Ground-state bootstrap of an anharmonic well in a magnetic field

A spinless particle of unit mass and charge moves in ℝ², with ħ = 1, in a uniform field B = 0.5 across the plane. H = ½(p − A)² + V, with A = ½B(−y, x) and
  V = 0.25(x² − 3)² + 0.5(y − x²/4)².
Bound the ground energy E₀ on both sides.

Bounds, including those on trial energies, are rounded outwards (lower ones down, upper ones up). Widths, growth factors and percentages come from the printed numbers, and keep two significant digits.

Expanded,
  H = 0.5p_x² + 0.5p_y² − 0.25xp_y + 0.25yp_x + 0.28125x⁴ − 0.25x²y − 1.46875x² + 0.53125y² + 2.25.
Means are averaged over the symmetry x → −x with complex conjugation. The equations of motion are
  i[H, x] = p_x + 0.25y
  i[H, y] = p_y − 0.25x
  i[H, p_x] = 0.25p_y − 1.125x³ + 0.5xy + 2.9375x
  i[H, p_y] = −0.25p_x + 0.25x² − 1.0625y
and stationarity gives
  O = x: ⟨p_x⟩ + 0.25⟨y⟩ = 0
  O = p_y: (−4⟨p_x⟩ + 4⟨x²⟩ − 17⟨y⟩)/16 = 0
  O = xy: ⟨xp_y⟩ + ⟨yp_x⟩ − 0.25⟨x²⟩ + 0.25⟨y²⟩ = 0
  O = xp_x: (16⟨p_x²⟩ + 4⟨xp_y⟩ + 4⟨yp_x⟩ − 18⟨x⁴⟩ + 8⟨x²y⟩ + 47⟨x²⟩)/16 = 0
  O = yp_y: (16⟨p_y²⟩ − 4⟨xp_y⟩ − 4⟨yp_x⟩ + 4⟨x²y⟩ − 17⟨y²⟩)/16 = 0
No operator lowers the ground energy, so ⟨O†[H, O]⟩ ≥ 0:
  O = x − iy: −⟨xp_y⟩ + ⟨yp_x⟩ + 0.25⟨x²⟩ + 0.25⟨y²⟩ + 1 ≥ 0
  O = p_x + ip_y: (−4⟨p_x²⟩ − 4⟨p_y²⟩ + 18⟨x³p_y⟩ + 4⟨x²p_x⟩ − 8⟨xyp_y⟩ − 47⟨xp_y⟩ − 17⟨yp_x⟩ + 27⟨x²⟩ − 4⟨y⟩ − 15)/16 ≥ 0
  O = p_x − ip_y: (4⟨p_x²⟩ + 4⟨p_y²⟩ − 18⟨x³p_y⟩ − 4⟨x²p_x⟩ + 8⟨xyp_y⟩ + 47⟨xp_y⟩ + 17⟨yp_x⟩ + 27⟨x²⟩ − 4⟨y⟩ − 15)/16 ≥ 0
  O = p_x − ix: (−32⟨p_x²⟩ + 8⟨xp_y⟩ − 8⟨yp_x⟩ − 36⟨x⁴⟩ + 16⟨x²y⟩ + 148⟨x²⟩ − 8⟨y⟩ − 31)/32 ≥ 0
  O = p_y − iy: (−32⟨p_y²⟩ + 8⟨xp_y⟩ − 8⟨yp_x⟩ + 8⟨x²y⟩ − 34⟨y²⟩ + 33)/32 ≥ 0
Products of x and p are Weyl-ordered.

The lowest Landau level and V ≥ 0 give E₀ ≥ 0.25. With mixed moments, H equals 0.5 + v†Gv, where the positive pivots of G's Gaussian elimination show that it is a sum of squares:
  v = (ip_y, p_x, y, x², ix, 1), G = [0.5, 0.2, 0.5, −0.11, −0.125, 0; 0.2, 0.5, 0.125, 0, −0.12, 0; 0.5, 0.125, 0.53125, −0.125, −0.11, 0; −0.11, 0, −0.125, 0.28125, 0.021, −0.76; −0.125, −0.12, −0.11, 0.021, 0.05125, 0; 0, 0, 0, −0.76, 0, 2.37], pivots ≈ 0.50, 0.42, 0.018, 0.25, 0.0080, 0.052
So E₀ ≥ 0.5.

By themselves, squares O†O with O above weight 2 add nothing, since their leading terms can't cancel. They count in the rows that impose both ⟨O†O⟩ ≥ 0 and ⟨O†[H, O]⟩ ≥ 0. The weights are 1 for x and 2 for y and each momentum. The table has the least and greatest ⟨H⟩ that the constraints allow, for all O up to a weight, from exactly checked semidefinite duals. The width between them is relative to E₀ − min V ≈ 1.66.

constraints | free moments | lower | upper | width | seconds
squares only | 11 | 0.59 | none | — | 0.009
both, weight 2 | 5 | 0.59 | 2.25 | 1.0 | 0.02
both, weight 3 | 11 | 1.52 | 2.22 | 0.42 | 0.03
both, weight 4 | 19 | 1.6552 | 1.686 | 0.019 | 0.08
both, weight 5 | 34 | 1.65713 | 1.674 | 0.010 | 0.3
both, weight 6 | 46 | 1.65723851 | 1.6572412 | 1.6×10⁻⁶ | 2

A trial state with 46 oscillator states a mode gives E₀ ≤ 1.65723899. With constraints left out at weight 4, each bound's distance from the opposite end of the best interval, [1.65723851, 1.65723899], grows by the factor in brackets:

restriction | lower | upper
momenta appear in no product | 1.35 (×150) | 2.25 (×21)
no product of two momenta | 1.638 (×9.4) | 1.86 (×7.0)
no O above weight 2 mixes variables | 1.567 (×44) | 1.90 (×8.4)
⟨O†[H, O]⟩ ≥ 0 only to weight 3, stationarity kept | 1.55 (×53) | 2.12 (×16)
⟨O†O⟩ only to weight 3 | 1.632 (×12) | 1.77 (×3.9)

With ⟨H⟩ at most the trial state's energy, the constraints bound other means, beside uncertified values.

mean of | certified at weight 4 | an optimum with squares only
L = xp_y − yp_x | [0.546, 0.572] | 0.61
x² + y² | [3.168, 3.221] | 4.05
y | [0.579, 0.590] | 0.76
x² − y² | [1.466, 1.496] | 1.99
(x² + y²)² | [14.02, 14.34] | not fixed

The trial states (x + iy)ᵐ exp(−(x² + y²)/4v) have energies
  m = 0: 0.25/v + 2.25 − 0.9375v + 0.84375v² ≤ 2.353 at v = 0.79
  m = 1: 0.5/v + 2 − 1.875v + 2.53125v² ≤ 2.617 at v = 0.62
At B = 0, weight 4 and a trial state put the ground energy in [1.6233, 1.6263], so the diamagnetic shift is in [0.03093, 0.03394]. Keeping the zero-field state adds B²⟨x² + y²⟩/8 ≈ 0.0997, which is 190% above the shift's upper bound. In other fields, at weight 4:

B | E₀ | ⟨xp_y − yp_x⟩
0.25 | [1.632, 1.668] | [0.265, 0.330]
0.75 | [1.688, 1.717] | [0.84, 1.02]
1 | [1.730, 1.761] | [1.15, 1.38]